Gap of a valence-bond solid of spins 5/2, 2 and 7/2

An infinite chain repeats the sites A, B, C, of spins 5/2, 2, 7/2. H = Σhᵢ has P(9/2) on AB, P(7/2) + 2P(9/2) + 3P(11/2) on BC and P(3) + 2P(4) + 3P(5) + 4P(6) on CA, where P(J) projects two neighbours on total spin J. Bound the bulk gap Δ.

All bounds are rounded outwards (lower ones down, upper ones up). The percentage width comes from the printed bounds, as does the percentage after “at least”, which is rounded down.

The ground state Ω has n = 1, 3, 4 spin-½ singlets on AB, BC, CA, which caps J at 7/2, 5/2, 2, and is unique by the AKLT argument. With x = Sᵢ·Sᵢ₊₁:
AB: J = 1/2, 3/2, 5/2, 7/2, 9/2 has x = −7, −11/2, −3, 1/2, 5, so h = (x + 7)(2x + 11)(x + 3)(2x − 1)/18144
BC: J = 3/2, 5/2, 7/2, 9/2, 11/2 has x = −9, −13/2, −3, 3/2, 7, so h = (x + 9)(2x + 13)(58x² − 793x + 5019)/332640
CA: J = 1, 2, 3, 4, 5, 6 has x = −45/4, −37/4, −25/4, −9/4, 11/4, 35/4

Upper bounds. The single mode ΣuᵢSᵢᶻΩ is orthogonal to Ω. Sᵢᶻ raises a bond's total spin J by at most 1, so the bond costs K|uᵢ − uᵢ₊₁|², with K the product of the top J's probability, the mean squared matrix element and the first penalty. Correlations are ⟨SᵢᶻSⱼᶻ⟩ = (Sᵢ+1)(Sⱼ+1)/3 times −n/(n+2) for each bond between.
bond | J: probability | squared element | K | −n/(n+2)
AB | 1/2: 4/25, 3/2: 7/25, 5/2: 8/25, 7/2: 6/25 | 7/2 → 9/2: 25/54 | 1/9 | −1/3
BC | 3/2: 16/25, 5/2: 9/25 | 5/2 → 7/2: 25/21 | 3/7 | −3/5
CA | 1: 5/8, 2: 3/8 | 2 → 3: 16/9 | 2/3 | −2/3
For uᵢ = (−1)ⁱ a cell has energy 304/63 and squared norm 512/13, so Δ ≤ 247/2016. Multiplying uᵢ by 4, 5, 1 on A, B, C changes these to 863/21 and 18217/52, so Δ ≤ 0.118. Optimizing a plane wave that alters Ω's matrix-product tensors on 1, 2 sites (27, 136 parameters, 0.06 s) gives Δ ≤ 0.118, 0.0901 at a phase per cell of π. On 1 site, waves with Sᶻ = 0, 1, 2 give 0.118, 0.118, 0.386.

On three sites the penalized spins of the two bonds overlap by 6j symbols. The lowest sectors of h₁ + h₂ with several states in which both bonds can be penalized:
sites | total spin | bond spins | overlaps | least nonzero level
ABC | 2 | 9/2 × 7/2,9/2 | [[√110/42,1/21]] | 882E³ − 3528E² + 4351E − 1650 = 0, E = 0.7485
ABC | 3 | 9/2 × 7/2,9/2,11/2 | [[2√22/21,10√11/231,√77/462]] | 19404E⁴ − 135828E³ + 325175E² − 307245E + 90750 = 0, E = 0.5387
ABC | 4 | 9/2 × 7/2,9/2,11/2 | [[2√390/63,10√429/693,√165/198]] | 58212E⁴ − 407484E³ + 955589E² − 831399E + 179322 = 0, E = 0.3153
ABC | 5 | 9/2 × 7/2,9/2,11/2 | [[√910/42,5√11/33,√110/66]] | 693E⁴ − 4851E³ + 11021E² − 8436E + 858 = 0, E = 0.1194
BCA | 1 | 7/2 × 3 | [[2√21/21]] | 21E² − 42E + 17 = 0, E = (21 − 2√21)/21
BCA | 2 | 7/2,9/2 × 3,4 | [[√210/21,√66/21], [√231/42,√15/42]] | 2058E⁴ − 12348E³ + 24549E² − 17171E + 1980 = 0, E = 0.1422
BCA | 3 | 7/2,9/2,11/2 × 3,4,5 | [[√7/14,11√165/210,√110/35], [5√14/28,89√330/4620,4√55/385], [√2/6,√(3/770),1/√13860]] | 0.6804
BCA | 4 | 7/2,9/2,11/2 × 3,4,5,6 | [[−11√1155/630,47√33/770,31√42/315,2√2145/495], [17√42/252,183√30/1540,29√1155/3465,√78/198], [√2730/90,3√78/110,√3003/990,√30/990]] | 1.633
CAB | 1 | 3 × 9/2 | [[√6/18]] | 54E² − 108E + 53 = 0, E = (18 − √6)/18
CAB | 2 | 3,4 × 9/2 | [[√231/42], [√15/42]] | 588E³ − 2352E² + 2853E − 1012 = 0, E = 0.6319
CAB | 3 | 3,4,5 × 9/2 | [[√154/21], [√30/21], [√5/42]] | 1764E⁴ − 12348E³ + 29117E² − 25903E + 6138 = 0, E = 0.3643
CAB | 4 | 3,4,5,6 × 9/2 | [[√2002/63], [√1430/77], [√455/126], [√22/198]] | 0.1310
Over all sectors, listed or not, the nonzero levels are at least 0.1193 on ABC; 0.1422 on BCA; 0.1309 on CAB. As H² ≥ Σ(hᵢ + hᵢ₊₁)² − Σhᵢ², and h² is at most its largest weight times h, H² ≥ γH holds with γ, set by CA, equal to 0.1422 + 0.1309 − 4, which is not positive.

Lower bounds. Let εₘ be the least nonzero level of m consecutive terms with open ends. Terms more than 1 apart commute, so their products are ≥ 0, and ‖h‖ ≤ 4. Squaring the block and adding its translates, as Knabe did, then gives Δ ≥ (mεₘ − 4)/(m − 1), which no length below makes positive. More flexibly, a semidefinite program makes Σᵢⱼhᵢhⱼ/(m − |i − j|) − γΣhᵢ/m + Y⊗1 − 1⊗Y ≥ 0 on the block, where Y acts on the excited states of m − 1 terms, within each total spin. Over all translates Y cancels and only distant products are missing, so H² ≥ γH and Δ ≥ γ.
m | largest matrix | εₘ ≥ | its total spin and sites | unknowns in Y | γ | seconds
2 | 5 | 0.1193 | 5, ABC | 8 | fails (≈ −0.83) | 0.07
3 | 27 | 0.1166 | 3/2, CABC | 166 | fails (≈ −0.044) | 0.3
4 | 140 | 0.0992 | 9/2, ABCAB | 4401 | 0.0787 | 26

What mattered at m = 4. Each version of that inequality is limited by a worst block state (uncertified), whose products at distance 0, 1, … add up to about the best γ, in units of its energy. With Y = 0 it has 14, 35, 36, 15% of its energy on successive terms, whereas Y forces equal shares, on average over where the block starts.
version | % of its energy in the leading parts of h | products by distance | γ
Y = 0 | CA(3): 32, BC(7/2): 32, AB(9/2): 29, CA(4): 4, the rest: 3 | 1.076, −1.428, 0.211, 0.002 | none
no products beyond distance 1 | AB(9/2): 31, BC(7/2): 29, CA(3): 28, CA(4): 6, the rest: 6 | 1.125, −1.379 | none
full | CA(3): 34, BC(7/2): 33, AB(9/2): 28, CA(4): 3, the rest: 2 | 1.0550, −1.1465, 0.1666, 0.0036 | 0.0787

So 0.0787 ≤ Δ ≤ 0.0901, a width of 13% of the upper bound. The bound from the best explicit u above is too high by at least 30%.